A spin glass with unequal bonds on the triangular lattice, repeating every 12 sites

The infinite triangular lattice consists of the integer points (x, y), with metric R² = x² + xy + y². Spins σ = ±1 have H = −Σ J σσ′, with bonds on the pairs at R² = 1. The couplings have periods (4,0) and (0,3). Counting x from 0 along each row, the rows y = 0 to 2 of a cell are abcd, efgh, ijkl. Two letters name a bond, which may cross into the next cell. Unless listed, J = 1.

Sample 1: J = −1 on be, cg, dg, fg, fi, gj, il, jk; J = −2 on bf; J = 2 on ab, ei, fj, ij; J = −3 on ef; J = 3 on ae, ai, hl.
Sample 2: J = −1 on aj, bf, bk, cf, cg, ef, gj, kl; J = 2 on di; J = −3 on ad; J = 3 on bc, bj, fg, gh, gk, ij.
Sample 3: J = −1 on ab, ae, ck, cl, hk, ij; J = −2 on cd; J = 2 on cg, ef, il; J = −3 on bf; J = 3 on ah, ai, bc, bj, bk, dg, ei.
Sample 4: J = −1 on il; J = −2 on fg; J = 2 on bk, dg, dl, ef, gh, gk, kl; J = −3 on eh; J = 3 on ae, ai, aj, cd, dh, fj, gj, hl.

Bound each sample's ground-state energy per cell, E₀, over all configurations of the infinite lattice.

Per cell, E = −S + 2W, where S is the sum of the strengths |J|, and W is that sum over the broken (positive) terms. A loop with a negative product of J is frustrated: it must break a bond. If such loops are weighted so that those through each term add to at most its strength, their total weight is at most W. Those tried here repeat no letter, and loops must close in the infinite lattice.

Sample 1 has S = 49. Its shortest candidates have 3 terms (abe, bcf, bef, bjk, dgh, dil, eil, fij), and the best weights give W ≥ 6. Breaking bc, be, bj, dg, fi, il in every cell would pay for these, but gives abkj no break. Allowing up to 4, 5 terms (26, 66 candidates) gives 8, 9.
The certificate puts weight 1 on bjk, bef, bcf, dil, fij, adgh, aiefj, cdhkg, efgji. So E₀ ≥ −49 + 2·9 = −31.
Setting σ = +1 only on f, j breaks aj, be, bj, cf, cg, dg, ij, il, so W = 9 and E₀ = −31. The shortest loops proved 67% of W. A ground state can break terms with spare strength only at zero density, and here these are ab, ae, ai, ck, cl, eh, el, hl, kl.

Sample 2 has S = 51. Its shortest candidates have 3 terms (abj, adh, adi, aij, bck, bjk, cdg, ckl, efi, fgj, gjk, hkl), and the best weights give W ≥ 8. Breaking ab, ah, ai, bk, cd, ef, gj, kl in every cell would pay for these, but gives aebj no break. Allowing up to 4, 5 terms (30, 70 candidates) gives 17/2, 9.
The certificate puts weight 1 on adh, adi, bjk, ckl, cdg, efi, fgj, aebj, abjid. So E₀ ≥ −51 + 2·9 = −33.
Setting σ = +1 only on b, c, d, and reversing all spins with each step of (0,3), breaks ab, ai, be, bk, dg, dh, ef, gj, kl, so W = 9 and E₀ = −33. The shortest loops proved 89% of W. Strength is spare on bc, bf, cf, dl, eh, el, fg, gh, gk, hk, hl, ij, il.

Sample 3 has S = 56. Its shortest candidates have 3 terms (abj, aeh, aij, bcf, bck, bef, cdg, fij, ghk, hkl), and the best weights give W ≥ 9. Breaking ae, aj, be, cd, cf, ck, hk, ij in every cell would pay for these, but gives bcgf no break. Allowing up to 4, 5, 6 terms (30, 66, 156 candidates) gives 10, 10, 11.
The certificate puts weight 2 on cdg; 1 on bef, bck, bcf; 1/2 on aeh, abj, ghk, aelh, bclk, dgkh, efji, fgji, abjfi, ahefbj, bfgdlk, bclhgj. So E₀ ≥ −56 + 2·11 = −34.
Setting σ = +1 on the whole cell breaks ab, ae, bf, cd, ck, cl, hk, ij, so W = 11 and E₀ = −34. The shortest loops proved 82% of W. Strength is spare on ad, ah, ai, bj, bk, dh, di, dl, ei, el, il, jk.

Sample 4 has S = 62. Its shortest candidates have 3 terms (aeh, cfg, dil, ehl, eil, fgj), and the best weights give W ≥ 5. Breaking ah, di, el, fg in every cell would pay for these, but gives adhe no break. Allowing up to 4 terms (16 candidates) gives 6.
The certificate puts weight 2 on fgj; 1 on aeh, dil, ehl, adhe. So E₀ ≥ −62 + 2·6 = −50.
Setting σ = +1 on the whole cell breaks eh, fg, il, so W = 6 and E₀ = −50. The shortest loops proved 83% of W.

All this took 0.6 s, with the cell's loops already listed.